Twelve spin-polarized electrons on Haldane's sphere at 2l = 40 with V₁ and V₃ repulsion

N = 12 spin-polarized electrons share the 41 orbitals of one Landau level on a sphere, a finite shell with l = 20. That is the value 2l = (7/2) N − 2 of Jain's ν = 2/7 state. With n_m the number of pairs of angular momentum 2l − m (m odd), and Haldane's pseudopotentials V_m as coefficients,
H = n₁ + 0.5 n₃.
Bound the ground-state energy E.

Bounds are rounded outwards (lower ones down, upper ones up). Gaps come from the printed numbers.

The 20 numbers n_m ≥ 0 sum to 66. Spread evenly over the pair states they give 9.38, the mean energy of all 7.9×10⁹ states. The occupations 10000000111110000000000000011111000000001 of the L_z orbitals give E ≤ 4.51. An unrestricted determinant (0.2 s) gives E ≤ 3.39. Gaps to the best upper bound are given as shares of the 5.99 gained below that mean.

Minimizing ⟨H⟩ over mean n_m, under conditions that every state obeys, bounds E from below. The rank-k density multipole has the square G_k = 12 + 2 Σ R_k(m) n_m ≥ 0, where the 6j symbol in R_k(m) = 41(−1)^m{20 20 40−m; 20 20 k} makes it a polynomial in x = (40 − m)(41 − m)/840 − 1: R₁ = x, R₂ = (840 x² + x − 280)/559.
The G_k with k ≤ 20 leave the bound at the trivial 0. So does the full linear program, which leaves a gap of 57%.

For cubic O, O†O + OO† has no three-body part, so it constrains the n_m too. Its positivity for O = a†a†a† (T1: 55 blocks up to 7×7, 0.1 s) leaves the bound as it is. Adding O = a†a†a (T2: 59 blocks up to 20×20, 0.5 s) gives 1.58 (gap 30%). In all, 1.58 ≤ E ≤ 3.39, with the lower bound from the run with T2, whose own certificate isn't printed.

The mean n_m for m ≤ 19 at each optimum, and the structure factor from all the unrounded n_m (uncertified):
m | x | spread evenly | linear program | + T1, T2 | best trial
1 | 0.86 | 6.36 | 0 | 1.06 | 0.81
3 | 0.67 | 6.04 | 0 | 1.04 | 5.15
5 | 0.50 | 5.71 | 24.47 | 16.52 | 10.05
7 | 0.34 | 5.39 | 0.84 | 6.25 | 8.54
9 | 0.18 | 5.07 | 0 | 3.60 | 4.14
11 | 0.04 | 4.75 | 0.54 | 2.41 | 1.91
13 | −0.10 | 4.43 | 2.12 | 1.80 | 2.22
15 | −0.23 | 4.10 | 13.68 | 3.50 | 3.93
17 | −0.34 | 3.78 | 8.13 | 6.60 | 5.73
19 | −0.45 | 3.46 | 2.99 | 6.21 | 6.32
G_k/12 for k = 1, …, 12, linear program: 0, 0, 0, 0.53, 0, 2.45, 3.16, 0, 0, 0, 1.26, 0.97.
+ T1, T2: 0.01, 0.06, 0.14, 0.31, 0.74, 2.77, 1.03, 0.60, 0.45, 0.54, 0.75, 1.30.
Best trial: 0.05, 0.14, 0.25, 0.39, 0.52, 2.53, 0.74, 0.82, 0.88, 1.00, 0.93, 1.03.

Adding ⟨H⟩ ≤ 3.39 and extremizing each quantity proves that every ground state has ⟨n₁⟩ ≤ 3.39, ⟨n₃⟩ ≤ 6.78, 3.81 ≤ ⟨G₆⟩ ≤ 40.41 and G₁ ≤ 7.90. As L(L + 1) = 420 G₁, its angular momentum is L ≤ 57, out of a possible 174.